A moment bootstrap for the Hubbard model on a two-dimensional net with 8-rings and three sites per cell at n = 1/2

Spin-½ electrons move on an infinite two-dimensional lattice with sites A, B and C in each cell. Each cell's bonds, with the far end's cell offset in brackets, are of two types:
  α: A–C, A–C(1,0)
  β: B–C, B–A(0,1)
Coordination numbers are 3 for A and C, and 2 for B.

  H = −Σ_bonds t T_ij + Σ_sites U d_i,

with T_ij = Σ_σ (c†_iσ c_jσ + h.c.), n_i = n_i↑ + n_i↓ and d_i = n_i↑ n_i↓. Here t = 1 and U = 3. There are n = 1/2 electrons per site, or 3/2 per cell, and e is the ground-state energy per site. Which families of operators raise the lower bound on e most?

Bounds on e are rounded outwards (lower ones down, upper ones up). Gaps and percentages come from the rounded bounds.

For any operators O_a, the matrix ⟨O_a† O_b⟩ is positive semidefinite. The expectation values (moments) of a ground state averaged over the symmetries of H obey this. So the least energy of all symmetric moments that do, and that have the given density, is a lower bound, which a sum of squares certifies. Sites are named by position, so B10 is site B of cell (1,0). The equations of motion
  [c↑(A01), H] = −[c↑(B00) + c↑(C01) + c↑(C11)] + 3 n↓(A01) c↑(A01),
  [c↑(B00), H] = 3 n↓(B00) c↑(B00) − [c↑(C00) + c↑(A01)]
suggest which O to try.

Positive density matrices on single bonds, kept throughout, give e ≥ −1.3334. At that optimum the amplitudes g = ⟨c†_i↑ c_j↑⟩ around site A have Σg² = 3 × 0.250² ≈ 0.188, about at Pauli's limit ⟨n↑⟩(1 − ⟨n↑⟩) = 0.250 × 0.750 ≈ 0.188. Operators are taken from windows: those of radius 0 to 2, counted in bonds, around the sites A00 C00 hold 2, 6 and 12 sites. Taking as O every c_i and c†_i in the largest window gives −1.1055. That optimum has Σg² = 2 × 0.223² + 0.192² ≈ 0.136. The site is empty, spin up, spin down or doubly occupied with probabilities 0.4314, 0.2842, 0.2842 and 0.0002, for which Cauchy–Schwarz allows 0.2842(√0.4314 + √0.0002)² ≈ 0.128, so no state has these moments. Adding b_iσ = (2n_i,−σ − 1)c_iσ gives −1.0138. With windows of radius 0, 1 and 2 this bound is −1.3334, −1.0871 and −1.0138.

Upper bounds come from trial states. Uncorrelated sites, filled at random so as to minimize just the on-site terms, have energy 0. A Hartree–Fock state in a doubled cell (local spins up to 0.13, hardly any net spin) gives e ≤ −0.8624. Separate strips holding 15/16 of the bonds, in matrix-product states of bond dimension 120, give e ≤ −0.8335. A gap is the distance from a lower bound to −0.8624, relative to the energy 0.8624 gained over the uncorrelated sites.

Each round now tries every remaining family and keeps the best. One-site operators fill the window of radius 2, and the others that of radius 1, which has 5 bonds. Here a pair i, j is a bond; a triple i, j, k is any three connected sites; l is two bonds from i; ñ_i = n_i − 1; S is the spin. Adjoints and all spin components are included. The 4-site ρ is the density matrix of the sites A00 A10 B10 C10. A ground state also has ⟨[H, O]⟩ = 0, which is tried for number-conserving O of low degree whose equation needs no new moments. Each entry is the rise of the rounded lower bound, in percent of the distance 0.1514 from −1.0138 to the upper bound, and 0 stands for anything under 0.05.
family | new moments at first | round 1 | round 2 | round 3 | round 4 | round 5 | round 6
{n_i, n_i², S_i, c†_i c_j} | 138 | 0 | 0 | 0.1 | 0 | 0 | 0
{c_i c_i, c_i c_j} | 42 | 0 | 0 | 0 | 0 | 0 | 0
ñ_i c_j | 78 | 14.4 | 0.5 | 1.0 | kept | kept | kept
S_i c_j | 88 | 20.3 | kept | kept | kept | kept | kept
c†_i c_j c_j | 77 | 1.7 | 0.4 | 0.5 | 0.3 | kept | kept
ñ_i b_j | 78 | 8.1 | 0.3 | 0.4 | 0.1 | 0.1 | 0
c†_i c_j c_k | 390 | 4.0 | 1.3 | kept | kept | kept | kept
ñ_i ñ_j c_k | 296 | 0 | 0 | 0.3 | 0.1 | 0.1 | 0
ñ_i c_l | 105 | 0.2 | 0 | 0.5 | 0.2 | 0.3 | 0.1
S_i S_l | 24 | 0 | 0 | 0 | 0 | 0 | 0
4-site ρ | 491 | 14.3 | 0.6 | 0.7 | 0.3 | 0.2 | 0.1
⟨[H, O]⟩ = 0 | 0 | 0.9 | 0.2 | 0.3 | 0.3 | 0.7 | kept
Once c†_i c_j c_k is in, the gain from ñ_i c_l grows from 0% to 0.5%. Most of what ñ_i c_j offered in round 1 is also supplied by S_i c_j. Most of what 4-site ρ offered in round 1 is also supplied by S_i c_j.

In the ladder each row adds to those above it. The last columns are some uncertified means at one optimum. Sums and limits use their unrounded values.
added | moments | largest matrix | seconds for this solve alone | lower bound | gap | d_i on A and C | T_ij on α | T_ij on β | S_i·S_j on α | S_i·S_j on β | Σg² | its Cauchy–Schwarz limit
bonds only | 22 | 4 | <0.1 | −1.3334 | 55% | 0.000 | 1.000 | 1.000 | 0.000 | 0.000 | 0.188 | 0.125
c_i | 39 | 12 | <0.1 | −1.1055 | 28% | 0.0002 | 0.892 | 0.767 | −0.103 | −0.012 | 0.136 | 0.128
b_i | 80 | 24 | <0.1 | −1.0138 | 18% | 0.013 | 0.789 | 0.778 | −0.111 | −0.055 | 0.116 | 0.165
S_i c_j | 168 | 34 | <0.1 | −0.9830 | 14% | 0.033 | 0.810 | 0.775 | −0.083 | −0.054 | 0.120 | 0.186
c†_i c_j c_k | 632 | 70 | 1 | −0.9810 | 14% | 0.034 | 0.809 | 0.776 | −0.080 | −0.053 | 0.119 | 0.187
ñ_i c_j | 738 | 80 | 1 | −0.9795 | 14% | 0.034 | 0.809 | 0.776 | −0.079 | −0.051 | 0.119 | 0.187
c†_i c_j c_j | 860 | 90 | 1 | −0.9791 | 14% | 0.035 | 0.809 | 0.776 | −0.079 | −0.052 | 0.119 | 0.187
⟨[H, O]⟩ = 0 | 860 | 90 | 1 | −0.9781 | 13% | 0.035 | 0.803 | 0.783 | −0.076 | −0.051 | 0.119 | 0.187
ñ_i c_l | 1060 | 102 | 2 | −0.9779 | 13% | 0.035 | 0.804 | 0.782 | −0.076 | −0.051 | 0.119 | 0.187
all the others at once | 2118 | 130 | 12 | −0.9775 | 13% | 0.035 | 0.804 | 0.783 | −0.076 | −0.051 | 0.119 | 0.187

From the bound −0.9779 after round 6, leaving out c_i costs 0.0697; b_i costs 0.0104; S_i c_j costs 0.0023; c†_i c_j c_k costs 0.0017; ñ_i c_j costs 0.0012; c†_i c_j c_j costs 0.0009; ⟨[H, O]⟩ = 0 costs 0.0008; ñ_i c_l costs 0.0002.

The gap 0.1151 of the best bound splits among the terms of H by the difference of their uncertified means:
term | coefficient per site | mean in the bound | in the best trial state | part of the gap
d_i on A and C | 2 | 0.0352 | 0.0687 | 0.067
d_i on B | 1 | 0.0097 | 0.0290 | 0.019
T_ij on α bonds | −2/3 | 0.8036 | 0.7959 | 0.005
T_ij on β bonds | −2/3 | 0.7828 | 0.7475 | 0.024

Result: −0.9775 ≤ e ≤ −0.8624, a gap of 13%.